Five spins coupled to three boson modes

X and Z are Pauli matrices, a string is a product of them, and a₁, a₂ and a₃ annihilate bosons. Enclose the lowest eigenvalue E₀ of
  (a) H = −2Z₂Z₄ − 3X₁ − 2X₂ − X₃ − 3X₄ − X₅ + a₁†a₁ + (a₁ + a₁†)(Z₁ + Z₂ + 2Z₃ + Z₄) + 4a₂†a₂ + (a₂ + a₂†)(Z₁ + Z₄ + 2Z₅) + 4a₃†a₃ + (a₃ + a₃†)(2Z₂ − Z₃ + 2Z₅)
  (b) H = Z₂Z₄ − 2X₁ − 2X₂ − 2X₃ − 4X₄ − 3X₅ + 4a₁†a₁ + (a₁ + a₁†)(2Z₁ + Z₂ + Z₃ + Z₄) + a₂†a₂ + (a₂ + a₂†)(Z₁ + Z₄ + 2Z₅) + 2a₃†a₃ + (a₃ + a₃†)(Z₂ + 2Z₃ + 2Z₅)
  (c) H = Z₂Z₄ − X₁ − 3X₂ − 4X₃ − 3X₄ − 4X₅ + a₁†a₁ + (a₁ + a₁†)(2Z₁ + 2Z₂ + 2Z₃ + Z₄) + a₂†a₂ + (a₂ + a₂†)(Z₁ − Z₄ − Z₅) + 2a₃†a₃ + (a₃ + a₃†)(Z₂ + Z₃ + Z₅)

Bounds are rounded outwards (lower ones down, upper ones up). Percentages come from the rounded numbers as printed.

(a) A mode of frequency ω that couples to a spin operator Q has ωa†a + (a + a†)Q = ω(a + Q/ω)†(a + Q/ω) − Q²/ω. The first term is nonnegative, and is dropped. Here Q²/ω is
  (Z₁ + Z₂ + 2Z₃ + Z₄)²/1 = 7 + 2Z₁Z₂ + 4Z₁Z₃ + 2Z₁Z₄ + 4Z₂Z₃ + 2Z₂Z₄ + 4Z₃Z₄, for a₁
  (Z₁ + Z₄ + 2Z₅)²/4 = 3/2 + (1/2)Z₁Z₄ + Z₁Z₅ + Z₄Z₅, for a₂
  (2Z₂ − Z₃ + 2Z₅)²/4 = 9/4 − Z₂Z₃ + 2Z₂Z₅ − Z₃Z₅, for a₃
so H ≥ −43/4 + K, with K = −4Z₂Z₄ − 3X₁ − 2X₂ − X₃ − 3X₄ − X₅ − 2Z₁Z₂ − 4Z₁Z₃ − (5/2)Z₁Z₄ − 3Z₂Z₃ − 4Z₃Z₄ − Z₁Z₅ − Z₄Z₅ − 2Z₂Z₅ + Z₃Z₅. On any set of mutually anticommuting strings P, Σ⟨P⟩² ≤ 1, because the operator Σ⟨P⟩P has the mean Σ⟨P⟩² and squares to that same number. These inequalities can be added with weights. The weighted sets
  2 × {X₁, Z₁Z₂}
  4 × {X₁, Z₁Z₃}
  3 × {X₂, Z₂Z₃}
  2 × {X₄, Z₁Z₄}
  1 × {Z₂Z₄, X₂}
  3 × {Z₂Z₄, X₄}
  2 × {X₃, Z₃Z₄}
  2 × {X₄, Z₃Z₄}
  1 × {X₁, Z₁Z₅}
  1 × {X₂, Z₂Z₅}
  1 × {X₅, Z₂Z₅}
  1 × {X₅, Z₃Z₅}
  1 × {X₄, Z₄Z₅}
add up to 4⟨Z₂Z₄⟩² + 7⟨X₁⟩² + 5⟨X₂⟩² + 2⟨X₃⟩² + 8⟨X₄⟩² + 2⟨X₅⟩² + 2⟨Z₁Z₂⟩² + 4⟨Z₁Z₃⟩² + 2⟨Z₁Z₄⟩² + 3⟨Z₂Z₃⟩² + 4⟨Z₃Z₄⟩² + ⟨Z₁Z₅⟩² + ⟨Z₄Z₅⟩² + 2⟨Z₂Z₅⟩² + ⟨Z₃Z₅⟩² ≤ 24. By Cauchy–Schwarz, with each squared coupling divided by its coefficient in that sum,
  ⟨K⟩² ≤ 24·(16/4 + 9/7 + 4/5 + 1/2 + 9/8 + 1/2 + 4/2 + 16/4 + (25/4)/2 + 9/3 + 16/4 + 1 + 1 + 4/2 + 1) = 24642/35,
so E₀ ≥ −43/4 − 111√70/35 ≥ −37.2841.

For an upper bound, give the spins (⟨Z⟩, ⟨X⟩) = (−0.96, 0.28), (−1, 0), (−1, 0), (−0.96, 0.28), (−0.96, 0.28), so that ⟨Q⟩ is −4.92 for a₁, −3.84 for a₂ and −2.92 for a₃. A coherent state with a = −⟨Q⟩/ω adds −⟨Q⟩²/ω, and ⟨H⟩ = −2·(−1)·(−0.96) − 3·0.28 − 3·0.28 − 0.28 − 24.2064 − 0.25·14.7456 − 0.25·8.5264 = −33.9044.

Hence −37.2841 ≤ E₀ ≤ −33.9044, a gap of 10% of the trial energy's depth below the mean over all spin states with no bosons (at 0).

(b) Here Q²/ω is
  (2Z₁ + Z₂ + Z₃ + Z₄)²/4 = 7/4 + Z₁Z₂ + Z₁Z₃ + Z₁Z₄ + (1/2)Z₂Z₃ + (1/2)Z₂Z₄ + (1/2)Z₃Z₄, for a₁
  (Z₁ + Z₄ + 2Z₅)²/1 = 6 + 2Z₁Z₄ + 4Z₁Z₅ + 4Z₄Z₅, for a₂
  (Z₂ + 2Z₃ + 2Z₅)²/2 = 9/2 + 2Z₂Z₃ + 2Z₂Z₅ + 4Z₃Z₅, for a₃
so H ≥ −49/4 + K, with K = (1/2)Z₂Z₄ − 2X₁ − 2X₂ − 2X₃ − 4X₄ − 3X₅ − Z₁Z₂ − Z₁Z₃ − 3Z₁Z₄ − (5/2)Z₂Z₃ − (1/2)Z₃Z₄ − 4Z₁Z₅ − 4Z₄Z₅ − 2Z₂Z₅ − 4Z₃Z₅. The weighted sets
  2 × {X₁, Z₁Z₂}
  2 × {X₁, Z₁Z₃}
  5 × {X₂, Z₂Z₃}
  6 × {X₄, Z₁Z₄}
  1 × {Z₂Z₄, X₂}
  1 × {X₃, Z₃Z₄}
  3 × {X₁, Z₁Z₅}
  5 × {X₅, Z₁Z₅}
  1 × {X₂, Z₂Z₅}
  3 × {X₅, Z₂Z₅}
  6 × {X₃, Z₃Z₅}
  2 × {X₅, Z₃Z₅}
  8 × {X₄, Z₄Z₅}
add up to ⟨Z₂Z₄⟩² + 7⟨X₁⟩² + 7⟨X₂⟩² + 7⟨X₃⟩² + 14⟨X₄⟩² + 10⟨X₅⟩² + 2⟨Z₁Z₂⟩² + 2⟨Z₁Z₃⟩² + 6⟨Z₁Z₄⟩² + 5⟨Z₂Z₃⟩² + ⟨Z₃Z₄⟩² + 8⟨Z₁Z₅⟩² + 8⟨Z₄Z₅⟩² + 4⟨Z₂Z₅⟩² + 8⟨Z₃Z₅⟩² ≤ 45. By Cauchy–Schwarz,
  ⟨K⟩² ≤ 45·((1/4)/1 + 4/7 + 4/7 + 4/7 + 16/14 + 9/10 + 1/2 + 1/2 + 9/6 + (25/4)/5 + (1/4)/1 + 16/8 + 16/8 + 4/4 + 16/8) = 18909/28,
so E₀ ≥ −38.2370.

For an upper bound, give the spins (⟨Z⟩, ⟨X⟩) = (−0.96, 0.28), (−0.96, 0.28), (−0.96, 0.28), (−0.96, 0.28), (−1, 0), so that ⟨Q⟩ is −4.8 for a₁, −3.92 for a₂ and −4.88 for a₃. Then ⟨H⟩ = (−0.96)·(−0.96) − 2·0.28 − 2·0.28 − 2·0.28 − 4·0.28 − 0.25·23.04 − 15.3664 − 0.5·23.8144 = −34.912.

Hence −38.2370 ≤ E₀ ≤ −34.912, a gap of 9.5% of the trial energy's depth below the mean over all spin states with no bosons (at 0).

(c) Here Q²/ω is
  (2Z₁ + 2Z₂ + 2Z₃ + Z₄)²/1 = 13 + 8Z₁Z₂ + 8Z₁Z₃ + 4Z₁Z₄ + 8Z₂Z₃ + 4Z₂Z₄ + 4Z₃Z₄, for a₁
  (Z₁ − Z₄ − Z₅)²/1 = 3 − 2Z₁Z₄ − 2Z₁Z₅ + 2Z₄Z₅, for a₂
  (Z₂ + Z₃ + Z₅)²/2 = 3/2 + Z₂Z₃ + Z₂Z₅ + Z₃Z₅, for a₃
so H ≥ −35/2 + K, with K = −3Z₂Z₄ − X₁ − 3X₂ − 4X₃ − 3X₄ − 4X₅ − 8Z₁Z₂ − 8Z₁Z₃ − 2Z₁Z₄ − 9Z₂Z₃ − 4Z₃Z₄ + 2Z₁Z₅ − 2Z₄Z₅ − Z₂Z₅ − Z₃Z₅. The weighted sets
  3 × {X₁, Z₁Z₂}
  4 × {X₂, Z₁Z₂}
  7 × {X₃, Z₁Z₃}
  4 × {X₂, Z₂Z₃}
  4 × {X₃, Z₂Z₃}
  2 × {X₄, Z₁Z₄}
  3 × {Z₂Z₄, X₄}
  4 × {X₄, Z₃Z₄}
  2 × {X₅, Z₁Z₅}
  1 × {X₅, Z₂Z₅}
  1 × {X₅, Z₃Z₅}
  2 × {X₅, Z₄Z₅}
add up to 3⟨Z₂Z₄⟩² + 3⟨X₁⟩² + 8⟨X₂⟩² + 11⟨X₃⟩² + 9⟨X₄⟩² + 6⟨X₅⟩² + 7⟨Z₁Z₂⟩² + 7⟨Z₁Z₃⟩² + 2⟨Z₁Z₄⟩² + 8⟨Z₂Z₃⟩² + 4⟨Z₃Z₄⟩² + 2⟨Z₁Z₅⟩² + 2⟨Z₄Z₅⟩² + ⟨Z₂Z₅⟩² + ⟨Z₃Z₅⟩² ≤ 37. By Cauchy–Schwarz,
  ⟨K⟩² ≤ 37·(9/3 + 1/3 + 9/8 + 16/11 + 9/9 + 16/6 + 64/7 + 64/7 + 4/2 + 81/8 + 16/4 + 4/2 + 4/2 + 1 + 1) = 569689/308,
so E₀ ≥ −60.5075.

For an upper bound, give the spins (⟨Z⟩, ⟨X⟩) = (−1, 0), (−1, 0), (−1, 0), (−0.96, 0.28), (−0.8, 0.6), so that ⟨Q⟩ is −6.96 for a₁, 0.76 for a₂ and −2.8 for a₃. Then ⟨H⟩ = (−1)·(−0.96) − 3·0.28 − 4·0.6 − 48.4416 − 0.5776 − 0.5·7.84 = −55.2192.

Hence −60.5075 ≤ E₀ ≤ −55.2192, a gap of 9.6% of the trial energy's depth below the mean over all spin states with no bosons (at 0).